Ising model on the two-sublattice bcc lattice: how to share the energy among clusters

The infinite two-sublattice bcc lattice consists of the integer points (x, y, z) with all three coordinates even (type A) or all odd (type B), with metric R² = x² + y² + z². Each site has a spin σ = ±1, and H = Σ J σᵢσⱼ, counting each pair once, with couplings labelled by symmetry class.

class | R² | example | pairs per site
1 | 3 | (0,0,0) to (1,1,1), A–B | 4
2 | 4 | (0,0,0) to (2,0,0), A–A | 3/2
2′ | 4 | (−1,1,1) to (1,1,1), B–B | 3/2

Bound the ground-state energy per site, E₀, for (J₁, J₂, J₂′) = (4, 3, 2) and (−4, 4, 3).

With spatial averages C = ⟨σᵢσⱼ⟩, the energy per site is E = 4J₁C₁ + (3/2)J₂C₂ + (3/2)J₂′C₂′. If a cluster's energy ε averages to E over its symmetry images, then E₀ ≥ min ε. Equal shares divide each coefficient by the number of such terms in the cluster. Optimized shares, from a linear program, move weight between terms that are congruent under the lattice's symmetries. Consistent marginals also allow differences of congruent products that are not in H, which average to zero too. Every bound is checked exactly on all states. The clusters need not be nested, and a site's letter also stands for its value.

sites | cluster | terms in C₁, C₂, C₂′ | states up to symmetry
6 | a (1,−1,−1), b (1,1,−1), c (0,0,0), d (2,0,0), e (1,−1,1), f (1,1,1) | 8, 1, 4 | 18
8 | a (1,1,−1), b (0,0,0), c (2,0,0), d (0,2,0), e (1,−1,1), f (−1,1,1), g (1,1,1), k (0,0,2) | 13, 3, 3 | 80
11 | a (−1,−1,−1), b (1,−1,−1), c (−1,1,−1), d (1,1,−1), e (−2,0,0), f (0,0,0), g (2,0,0), k (−1,−1,1), l (1,−1,1), m (−1,1,1), o (1,1,1) | 16, 2, 12 | 246
13 | a (−1,−1,−1), b (1,−1,−1), c (−1,1,−1), d (1,1,−1), e (0,−2,0), f (−2,0,0), g (0,0,0), k (2,0,0), l (0,2,0), m (−1,−1,1), o (1,−1,1), p (−1,1,1), r (1,1,1) | 24, 4, 12 | 708

The 6-site cluster can be checked by hand. The table below lists its states up to symmetry and a flip of all spins, with their sums of the terms in C₁, C₂, C₂′, and their energies.
For (4, 3, 2), equal shares for (C₁, C₂, C₂′) are (2, 9/2, 3/4), which gives ε₁ ≥ −17/2.
For (−4, 4, 3), equal shares are (−2, 6, 9/8), which gives ε₂ ≥ −21/2.

abcdef | sums of its terms | 4ε₁ | 8ε₂
++++++ | 8, 1, 4 | 94 | −44
+++++− | 4, 1, 0 | 50 | −16
++++−− | 0, 1, 0 | 18 | 48
+++−++ | 0, −1, 4 | −6 | −12
+++−+− | 0, −1, 0 | −18 | −48
+++−−− | 0, −1, 0 | −18 | −48
++−−++ | −8, 1, 4 | −34 | 212
++−−+− | −4, 1, 0 | −14 | 112
+−++−+ | 0, 1, −4 | 6 | 12
+−+−−+ | 0, −1, −4 | −30 | −84

For (4, 3, 2), take σ = +1 on type A and σ = −1 on type B. Its moments (C₁, C₂, C₂′) are (−1, 1, 1), so E₀ ≤ −17/2. The table gives a lowest state of each cluster under equal shares, and its lower bounds. Gaps, in brackets, are relative to the ordering energy (a uniformly random configuration’s energy minus this one’s), 17/2. Consistent marginals gain nothing over optimized shares on these clusters. An entry “same” repeats the bound to its left.

sites | lowest state | equal | optimized
6 | ++−−++ | −17/2 | same
8 | ++−−++−− | −227/26 (2.7%) | −17/2
11 | ++++−−−++++ | −17/2 | same
13 | ++++−−−−−++++ | −17/2 | same

So E₀ = −17/2. On 8 sites equal shares pick ++−−++−−, which, averaged over the cluster's symmetries, gives ⟨ac⟩ = −1 but ⟨cg⟩ = 1, although these are congruent.

For (−4, 4, 3), take σ = −1 only where x + y + z ≡ 0, 1 mod 4 (4-site cell). Its moments are (0, −1, −1), so E₀ ≤ −21/2. Gaps, in brackets, are relative to the ordering energy, 21/2. Consistent marginals gain nothing over optimized shares on these clusters.

sites | lowest state | equal | optimized
6 | +−+−−+ | −21/2 | same
8 | +−++++−+ | −305/26 (12%) | −21/2
11 | +−−++−+−++− | −21/2 | same
13 | +−−+++−++−++− | −21/2 | same

So E₀ = −21/2.

The linear programs for the two largest clusters took 0.07 s on 11 sites and 0.2 s on 13 sites.